Ground-state bootstrap of a double well coupled to three harmonic modes

On the whole of ℝ⁴, with ħ = 1, H = ½(p_x² + p_y² + p_z² + p_w²) + V and
  V = 0.5(x² − 1)² + (y − x/2)² + (z − y)² + (w − x)².
Bound the ground energy E₀ on both sides.

Bounds, including derived ones, are rounded outwards (lower ones down, upper ones up). Widths, growth factors and percentages come from the printed numbers, and keep two significant digits.

Expanded, V = 0.5x⁴ + 0.25x² − xy − 2xw + 2y² − 2yz + z² + w² + 0.5. The ground state is invariant under (x, y, z, w) → (−x, −y, −z, −w). The partial derivatives of V are
  V_x = 2x³ + 0.5x − y − 2w
  V_y = −x + 4y − 2z
  V_z = −2y + 2z
  V_w = −2x + 2w
Stationarity, ⟨[H, O]⟩ = 0, gives
  O = xp_x: ⟨p_x²⟩ = 2⟨x⁴⟩ + 0.5⟨x²⟩ − ⟨xy⟩ − 2⟨xw⟩
  O = yp_y: ⟨p_y²⟩ = −⟨xy⟩ + 4⟨y²⟩ − 2⟨yz⟩
  O = zp_z: ⟨p_z²⟩ = −2⟨yz⟩ + 2⟨z²⟩
  O = wp_w: ⟨p_w²⟩ = −2⟨xw⟩ + 2⟨w²⟩
  O = xp_y − yp_x: −2⟨x³y⟩ − ⟨x²⟩ + 3.5⟨xy⟩ − 2⟨xz⟩ + ⟨y²⟩ + 2⟨yw⟩ = 0
  O = xp_z − zp_x: −2⟨x³z⟩ − 2⟨xy⟩ + 1.5⟨xz⟩ + ⟨yz⟩ + 2⟨zw⟩ = 0
So E₀ = ⟨ε⟩, with ε = 1.5x⁴ + 0.5x² − 2xy − 4xw + 4y² − 4yz + 2z² + 2w² + 0.5.

Every state has ⟨O†O⟩ ≥ 0, and the ground state also has ⟨O†[H, O]⟩ ≥ 0, as O cannot lower its energy. For O = ∂_x + W, with a polynomial W, these are ⟨P⟩ ≥ 0 and ⟨N⟩ ≥ 0, where
  P = xV_x + W² − W_x, N = ½V_xx − 2WV_x + 0.5|∇W|², and likewise in the other variables.

From below:
  O = ∂_x + 1.3x − 0.37y − 0.12z − 0.84w: P₁ = 2x⁴ + 2.19x² − 1.962xy − 0.312xz − 4.184xw + 0.1369y² + 0.0888yz + 0.6216yw + 0.0144z² + 0.2016zw + 0.7056w² − 1.3
  O = ∂_y − 0.37x + 1.8y − 0.67z − 0.12w: P₂ = 0.1369x² − 2.332xy + 0.4958xz + 0.0888xw + 7.24y² − 4.412yz − 0.432yw + 0.4489z² + 0.1608zw + 0.0144w² − 1.8
  O = ∂_z − 0.12x − 0.67y + 1.2z − 0.08w: P₃ = 0.0144x² + 0.1608xy − 0.288xz + 0.0192xw + 0.4489y² − 3.608yz + 0.1072yw + 3.44z² − 0.192zw + 0.0064w² − 1.2
  O = ∂_w − 0.84x − 0.12y − 0.08z + 1.1w: P₄ = 0.7056x² + 0.2016xy + 0.1344xz − 3.848xw + 0.0144y² + 0.0192yz − 0.264yw + 0.0064z² − 0.176zw + 3.21w² − 1.1
  ε − 0.5P₁ − 0.5P₂ − 0.5P₃ − 0.5P₄ = 0.5x⁴ − 1.02345x² − 0.0342xy − 0.0151xz − 0.038xw + 0.0799y² − 0.044yz − 0.0164yw + 0.04515z² + 0.0028zw + 0.0318w² + 3.2
This equals 2.64 + Σ vᵀGv, where the positive pivots of G's Gaussian elimination show that it is a sum of squares:
  v = (x², 1), G = [0.5, −0.523725; −0.523725, 0.56], pivots ≈ 0.50, 0.011
  v = (w, z, y, x), G = [0.0318, 0.0014, −0.0082, −0.019; 0.0014, 0.04515, −0.022, −0.00755; −0.0082, −0.022, 0.0799, −0.0171; −0.019, −0.00755, −0.0171, 0.024], pivots ≈ 0.032, 0.045, 0.067, 0.0022
Hence E₀ ≥ 2.64.

Give weight 1 to x and weight 2 to y, z, w and each momentum. Both conditions, for all O up to a total weight, and stationarity, for products of two such O, form a semidefinite program in the moments. Its least and greatest ⟨H⟩ bound E₀, and its duals are checked exactly. The width between the bounds is relative to the zero-point energy, E₀ − min V ≈ 3.11.

constraints | free moments | lower | upper | width | seconds
⟨V⟩ with position moments only | 11 | 0 | none | — | 0.01
weight 2, without ⟨O†[H, O]⟩ ≥ 0 | 8 | 2.71 | none | — | 0.02
weight 2 (10 operators) | 8 | 2.71 | 3.24 | 0.17 | 0.04
weight 3 (18 operators) | 24 | 3.092 | 3.23 | 0.044 | 0.07
weight 4 (54 operators) | 62 | 3.114602 | 3.114697 | 3.1×10⁻⁵ | 1
weight 5 (90 operators) | 172 | 3.11464257 | 3.11464330 | 2.3×10⁻⁷ | 10

Trial states give E₀ ≤ 3.52 (Hartree product) and E₀ ≤ 3.1146445 (15 oscillator states a variable). The bootstrap's upper bound passes the first at weight 2.

With constraints left out at weight 4, each bound's distance from the opposite end of the best interval, [3.11464257, 3.11464330], grows by the factor in brackets:

restriction | lower | upper
momenta appear in no product | 3.079 (×860) | 3.24 (×2300)
no product of two momenta | 3.1134 (×30) | 3.139 (×450)
no O above weight 2 mixes variables | 3.1083 (×150) | 3.186 (×1300)
⟨O†O⟩ only to weight 3 | 3.11389 (×18) | 3.1198 (×95)
no O of weight 4 acts on w | 3.11387 (×19) | 3.1173 (×49)

The same constraints bound other means. The further columns are uncertified.

mean of | certified at weight 4 | a loose optimum at weight 2, without ⟨O†[H, O]⟩ ≥ 0 | Hartree product state
x² | [0.55778, 0.55819] | 1.058 | 0.50
y² | [0.38746, 0.38757] | 0.50 | 0.30
z² | [0.53570, 0.53580] | 0.64 | 0.41
w² | [0.67379, 0.67419] | 1.13 | 0.56
xy | [0.17372, 0.17393] | 0.41 | 0.11
zw | [0.13741, 0.13761] | 0.36 | 0.11
yw | [0.15072, 0.15092] | 0.38 | 0.11
x⁴ | [0.73669, 0.73725] | 1.120 | 0.59
p_x² | [0.83041, 0.83071] | 0.66 | 0.90

The loose optimum has ⟨x⁴⟩/⟨x²⟩² = 1.00, as if |x| took a single value, while the true ratio is in [2.364, 2.370]. The covariance of x and y is in [0.17372, 0.17393], so they are correlated. A Gaussian with variances 0.28, 0.25, 0.35 and 0.35, centred at (−0.38, −0.19, −0.19, −0.38), gives E₀ ≤ 3.536, above the best upper bound by 14% of the zero-point energy.